Lowest level of a quantum-well structure with 100 meV barriers

In this cross-section the outer rectangles reach to infinity. The inner columns are 4, 5 and 6 nm wide, and the inner rows, from the top, 8 and 8 nm high.

  1   [2]  [3]   4    5
  6   [7]  [8]  [9] [10]
 11  [12] [13] [14]  15
 16  [17]  18   19   20

Brackets mark the well material, with V = 0 and effective mass m = 0.06. Elsewhere V = 100 meV and m = 0.067. Bound the lowest level E of −∇·c∇ + V in the plane, where c = (38.1/m) meV·nm², and its binding energy below the continuum of the quantum wells. Where is the coarse lower bound's slack?

Bounds, including those on the binding energy, are rounded outwards (lower ones down, upper ones up). Gaps and binding energies come from the printed bounds.

In meV and nm, c = 635.0 in the well and 568.7 outside. Motion along any one column or row costs at least that line's one-dimensional lowest level ε.

line | well widths | ε ≥
column 1, 6, 11, 16 | no well | 100
column 2, 7, 12, 17 | unbounded | 0
column 3, 8, 13, 18 | unbounded | 0
column 4, 9, 14, 19 | 16 nm | 13.6
column 5, 10, 15, 20 | 8 nm | 33.8
row 1, 2, 3, 4, 5 | 9 nm | 29.5
row 6, 7, 8, 9, 10 | unbounded | 0
row 11, 12, 13, 14, 15 | 15 nm | 15
row 16, 17, 18, 19, 20 | 4 nm | 62.8

The outermost lines put the continuum's edge between 29.5458 and 29.5459. With ε as the potential along the other axis, and the smaller c throughout, the adiabatic bound is E ≥ 16.4 by columns and 14.7 by rows. Hard walls around a 15×16 nm rectangle give E ≤ 635.0×481π²/57600 ≤ 52.4, too high to show binding.

Hersch's method gives each shared border its own number p, and adds p∫ψ² over that border to the energy on one side and −p∫ψ² on the other, which changes nothing in total. Each rectangle then separates into intervals with these Robin coefficients at their ends (c∂ψ/∂n + pψ = 0), and E is at least the lowest rectangle's level. The table gives each interval's two coefficients and its ground state, with rounded constants and coordinates measured within the rectangle, and adds up the exact levels, each rounded down.

rectangle | x ends: ground state | y ends: ground state | level ≥
1 | (open, −206): exp(0.362x) | (−34, open): exp(−0.0598y) | 100 − 74.7 − 2.1 = 23.2
2 | (206, −30): sin(0.197x + 0.55) | (−42, open): exp(−0.0661y) | 24.7 − 2.8 = 21.9
3 | (30, 146): cos(0.210x − 0.22) | (−62, open): exp(−0.0976y) | 28.0 − 6.1 = 21.9
4 | (−146, 44): cosh(0.268(6−x) + 0.30) | (−144, open): exp(−0.253y) | 100 − 41.0 − 36.5 = 22.5
5 | (−44, open): exp(−0.0774x) | (−206, open): exp(−0.362y) | 100 − 3.5 − 74.7 = 21.8
6 | (open, −218): exp(0.383x) | (16, 34): cos(0.101y − 0.27) | 100 − 83.6 + 5.7 = 22.1
7 | (218, −58): sin(0.153x + 0.42) | (20, 42): cos(0.106y − 0.29) | 14.9 + 7.1 = 22.0
8 | (58, 16): cos(0.146x − 0.56) | (16, 62): cos(0.115y − 0.22) | 13.5 + 8.3 = 21.8
9 | (−16, 72): cos(0.100x + 0.25) | (30, 144): cos(0.157y − 0.29) | 6.3 + 15.6 = 21.9
10 | (−72, open): exp(−0.113x) | (136, 206): cos(0.219y − 0.77) | −8.2 + 30.4 = 22.2
11 | (open, −216): exp(0.380x) | (86, −16): sin(0.0911y + 0.54) | 100 − 82.1 + 4.7 = 22.6
12 | (216, −56): sin(0.157x + 0.43) | (128, −20): sin(0.101y + 0.46) | 15.5 + 6.4 = 21.9
13 | (56, 12): cos(0.140x − 0.56) | (198, −16): sin(0.124y + 0.38) | 12.3 + 9.7 = 22.0
14 | (−12, 160): sin(0.151(6−x) + 0.54) | (228, −30): sin(0.108y + 0.29) | 14.4 + 7.4 = 21.8
15 | (−160, open): exp(−0.281x) | (128, −136): cosh(0.239y + 1.7) | 100 − 45.1 − 32.7 = 22.2
16 | (open, −192): exp(0.338x) | (open, −86): exp(0.151y) | 100 − 64.9 − 13.1 = 22.0
17 | (192, 48): cos(0.275x − 0.83) | (open, −128): exp(0.202y) | 48.0 − 25.9 = 22.1
18 | (−48, 14): cosh(0.125(5−x) + 0.20) | (open, −198): exp(0.348y) | 100 − 8.9 − 69.0 = 22.1
19 | (−14, 166): sin(0.154(6−x) + 0.49) | (open, −228): exp(0.401y) | 100 + 13.5 − 91.5 = 22.0
20 | (−166, open): exp(−0.292x) | (open, −128): exp(0.225y) | 100 − 48.5 − 28.9 = 22.6

Hence E ≥ 21.8, set by rectangles 5, 8 and 14. Subdividing tightens this. Each row below uses the optimal p on its grid for the lower bound, and Rayleigh–Ritz with piecewise biquadratic functions for the upper one. Those end in exponential tails.

parts per inner side | per open side | numbers p | lower | upper | gap/binding | time
1 | 1 | 31 | 22.06 | 23.83 | 25% | 7 ms
2 | 2 | 142 | 22.40 | 22.84 | 6.3% | 20 ms
4 | 4 | 604 | 22.517 | 22.567 | 0.71% | 60 ms
8 | 8 | 2488 | 22.5427 | 22.5524 | 0.14% | 0.3 s
16 | 17 | 10676 | 22.5495 | 22.5519 | 0.034% | 1.7 s

It binds by 6.9939 to 6.9964 meV (the table divides by the first), where the adiabatic bound allows 13.2 and the certificate 7.8.

With undivided rectangles, the best p makes all 20 levels equal, and their Lagrange multipliers act as probabilities. On the best trial state the 20 inequalities have a total slack of 22.5519 − 22.06 ≈ 0.49. The shares, uncertified, are:

rectangle | multiplier | trial probability | slack
8 | 18.9% | 19.9% | 7.8%
9 | 17.9% | 17.8% | 9.1%
13 | 12.3% | 12.8% | 1.7%
14 | 11.0% | 10.9% | 4.5%
7 | 7.1% | 7.8% | 0.5%
3 | 8.2% | 7.3% | 13.1%
10 | 7.8% | 6.8% | 8.2%
12 | 4.6% | 4.9% | 1.2%
2 | 5.0% | 4.3% | 3.3%
4 | 1.8% | 1.9% | 26.8%
15 | 1.3% | 1.4% | 17.0%
6 | 0.9% | 1.0% | <0.1%
11 | 0.6% | 0.6% | 0.1%
1 | 0.7% | 0.6% | 0.5%
18 | 0.5% | 0.5% | 2.1%
5 | 0.5% | 0.5% | 1.8%
17 | 0.5% | 0.5% | 1.5%
the other three together | 0.4% | 0.5% | 0.8%